Adding strictly correlated electrons to 5 sites of a triangular lattice

A finite lattice model has any number of electrons, at most two per site. Along two unit vectors at 60°, the sites are A (1,0), B (0,1), C (1,1), D (0,2), E (1,2):

   A
  B C
   D E

The softened Coulomb pair energy 300/√(r² + 9) is rounded to w = 95, 87, 83 at squared distances r² = 1, 3, 4. A pair on one site has w = 100. For 0 ≤ x ≤ 1 the mean occupations are ρ = A x, B 0.3 + x, C 1.2, D 0.6, E x. A plan is a mixture of configurations (lists of occupied sites) with these means, and V(x) is the least mean repulsion of any plan.

The pair energies are
    A   B   C   D   E
A 100  95  95  87  83
B     100  95  95  87
C         100  95  95
D             100  95
E                 100

Lower bounds. For a potential u on the sites, let c be the least of repulsion minus summed u over the 243 configurations. Averaging over a plan gives V(x) ≥ c + Σ u_i ρ_i(x), a line of slope u_A + u_B + u_E. Each u below is optimal at the stated x, and a configuration that attains c is in brackets.
1. At x = 0, u = (182, 190, 195, 190, 182) has c = 277 − 567 = −290 (ACD) and Σuρ = 405 + 554x, so V ≥ 115 + 554x.
2. At x = 1, u = (458, 467, 475, 462, 450) has c = 1360 − 2750 = −1390 (AABBEE) and Σuρ = 987.3 + 1375x, so V ≥ −402.7 + 1375x.
3. Lines 1 and 2 cross at x ≈ 0.63, where u = (276, 285, 293, 285, 277) has c = 550 − 1131 = −581 (ABCE) and Σuρ = 608.1 + 838x, so V ≥ 27.1 + 838x.
4. Lines 1 and 3 cross at x ≈ 0.31, where u = (270, 278, 283, 278, 270) has c = 542 − 1096 = −554 (ABDE) and Σuρ = 589.8 + 818x, so V ≥ 35.8 + 818x.
5. Lines 2 and 3 cross at x ≈ 0.80, where u = (370, 378, 386, 373, 363) has c = 896 − 1844 = −948 (AABEE) and Σuρ = 800.4 + 1111x, so V ≥ −147.6 + 1111x.
6. Lines 3 and 4 cross at x ≈ 0.44, where u = (275, 282, 290, 282, 275) has c = 535 − 1107 = −572 (AADE) and Σuρ = 601.8 + 832x, so V ≥ 29.8 + 832x.
7. Lines 3 and 5 cross at x ≈ 0.64, where u = (362, 370.5, 378.5, 370.5, 362) has c = 904 − 1827 = −923 (AADDE) and Σuρ = 787.65 + 1094.5x, so V ≥ −135.35 + 1094.5x.
8. Lines 2 and 5 cross at x ≈ 0.97, where u = (372, 381, 389, 376, 364) has c = 927 − 1887 = −960 (ABBCE) and Σuρ = 806.7 + 1117x, so V ≥ −153.3 + 1117x.
9. Lines 4 and 6 cross at x ≈ 0.43, where u = (271, 278, 284, 278, 271) has c = 535 − 1091 = −556 (AADE) and Σuρ = 591 + 820x, so V ≥ 35 + 820x.
10. Lines 5 and 7 cross at x ≈ 0.74, where u = (366, 374, 380, 371, 360) has c = 907 − 1837 = −930 (AABDE) and Σuρ = 790.8 + 1100x, so V ≥ −139.2 + 1100x.
11. Lines 5 and 10 cross at x ≈ 0.76, where u = (368, 376, 382, 371, 360) has c = 907 − 1843 = −936 (AABDE) and Σuρ = 793.8 + 1104x, so V ≥ −142.2 + 1104x.
12. Lines 5 and 11 cross at x ≈ 0.77, where u = (370, 378, 385, 373, 362) has c = 907 − 1853 = −946 (AABDE) and Σuρ = 799.2 + 1110x, so V ≥ −146.8 + 1110x.

Upper bounds. At both ends, and wherever the highest line changes, a plan attains it:
x = 0: 0.5 CD + 0.2 BC + 0.2 CC + 0.1 BCD costs 0.5·95 + 0.2·95 + 0.2·100 + 0.1·285 = 115.
Lines 1 and 4, x = 79.2/264 = 0.3: 0.3 ACD + 0.3 BCE + 0.2 BCD + 0.1 BCC + 0.1 CCD costs 0.3·277 + 0.3·277 + 0.2·285 + 0.1·290 + 0.1·290 = 281.2.
Lines 4 and 9, x = 0.8/2 = 0.4: 0.3 ABDE + 0.3 BCC + 0.2 CCD + 0.1 ACD + 0.1 BCE costs 0.3·542 + 0.3·290 + 0.2·290 + 0.1·277 + 0.1·277 = 363.
Lines 9 and 6, x = 5.2/12 = 13/30: 11/30 BCC + 1/3 ABDE + 7/30 CCD + 1/30 AADE + 1/30 ABEE costs (11/30)·290 + (1/3)·542 + (7/30)·290 + (1/30)·535 + (1/30)·535 = 1171/3.
Lines 6 and 3, x = 2.7/6 = 0.45: 0.35 ABDE + 0.3 BCC + 0.25 CCD + 0.1 ABCE costs 0.35·542 + 0.3·290 + 0.25·290 + 0.1·550 = 404.2.
Lines 3 and 7, x = 162.45/256.5 = 19/30: 0.4 ABCE + 11/30 BCCD + 1/6 ABDE + 1/15 ACDE costs 0.4·550 + (11/30)·575 + (1/6)·542 + (1/15)·550 = 3347/6.
Lines 7 and 10, x = 3.85/5.5 = 0.7: 0.4 ABCE + 0.4 BCCD + 0.1 AADDE + 0.1 ABBEE costs 0.4·550 + 0.4·575 + 0.1·904 + 0.1·904 = 630.8.
Lines 10 and 11, x = 3/4 = 0.75: 0.3 ABBEE + 0.3 BCCD + 0.25 ACCD + 0.1 ABCE + 0.05 AABDE costs 0.3·904 + 0.3·575 + 0.25·567 + 0.1·550 + 0.05·907 = 685.8.
Lines 11 and 12, x = 4.6/6 = 23/30: 11/30 ABBEE + 1/3 ACCD + 7/30 BCCD + 1/30 AABDE + 1/30 BBCC costs (11/30)·904 + (1/3)·567 + (7/30)·575 + (1/30)·907 + (1/30)·580 = 704.2.
Lines 12 and 5, x = 0.8: 0.3 ABBEE + 0.3 ACCD + 0.2 ABCDE + 0.1 BBCC + 0.1 BCCD costs 0.3·904 + 0.3·567 + 0.2·922 + 0.1·580 + 0.1·575 = 741.2.
Lines 5 and 8, x = 5.7/6 = 0.95: 0.6 ABCDE + 0.2 ABBCE + 0.15 ABCCE + 0.05 BBCC costs 0.6·922 + 0.2·927 + 0.15·935 + 0.05·580 = 907.85.
Lines 8 and 2, x = 249.4/258 = 29/30: 17/30 ABCDE + 7/30 ABBCE + 2/15 ABCCE + 1/30 ABCCD + 1/30 BBCCE costs (17/30)·922 + (7/30)·927 + (2/15)·935 + (1/30)·947 + (1/30)·944 = 13897/15.
x = 1: 0.5 ABCDE + 0.1 AABBEE + 0.1 ABBCE + 0.1 ABCCD + 0.1 ABCCE + 0.1 BBCCE costs 0.5·922 + 0.1·1360 + 0.1·927 + 0.1·947 + 0.1·935 + 0.1·944 = 972.3.
Mixing neighbouring plans attains it in between, so V is exact throughout. Its greatest sag below its end-to-end chord is 100.12, and relative to that the largest gap was 91% with 2 lines, 44% with 3 or 4, 1.7% with 5 or 6, 0.23% with 7 to 9, 0.054% with 10 and 0.029% with 11.

At a kink two potentials are optimal, so their difference stops a combination of counts n from fluctuating:
x | slope | in every optimal plan
0.3 | 554 → 818 | n(ABCDE) = 3
0.4 | 818 → 820 | n(ACE) = 2
13/30 | 820 → 832 | 3n(C) + 2n(ABDE) = 8
0.45 | 832 → 838 | 3n(BCD) + 2n(E) + n(A) = 9, and also n(ABCD) = 3
19/30 | 838 → 1094.5 | 172n(A) + 171n(BCD) + 170n(E) = 684, and also n(ABCDE) = 4
0.7 | 1094.5 → 1100 | 8n(A) + 7n(B) + 3n(C) + n(D) − 4n(E) = 14
0.75 | 1100 → 1104 | n(ABC) = 3
23/30 | 1104 → 1110 | 3n(C) + 2n(ABDE) = 10
0.8 | 1110 → 1111 | n(CE) = 2
0.95 | 1111 → 1117 | 3n(BCD) + 2n(A) + n(E) = 12, and also n(ABCD) = 4
29/30 | 1117 → 1375 | n(ABCDE) = 5
For any bias b between 554 and 818, V(x) − bx is least at x = 0.3. Of the slope's overall rise of 821, the kinks where the total number is sharp carry 264 at x = 0.3 (three electrons), 256.5 at x = 19/30 (four electrons) and 258 at x = 29/30 (five electrons).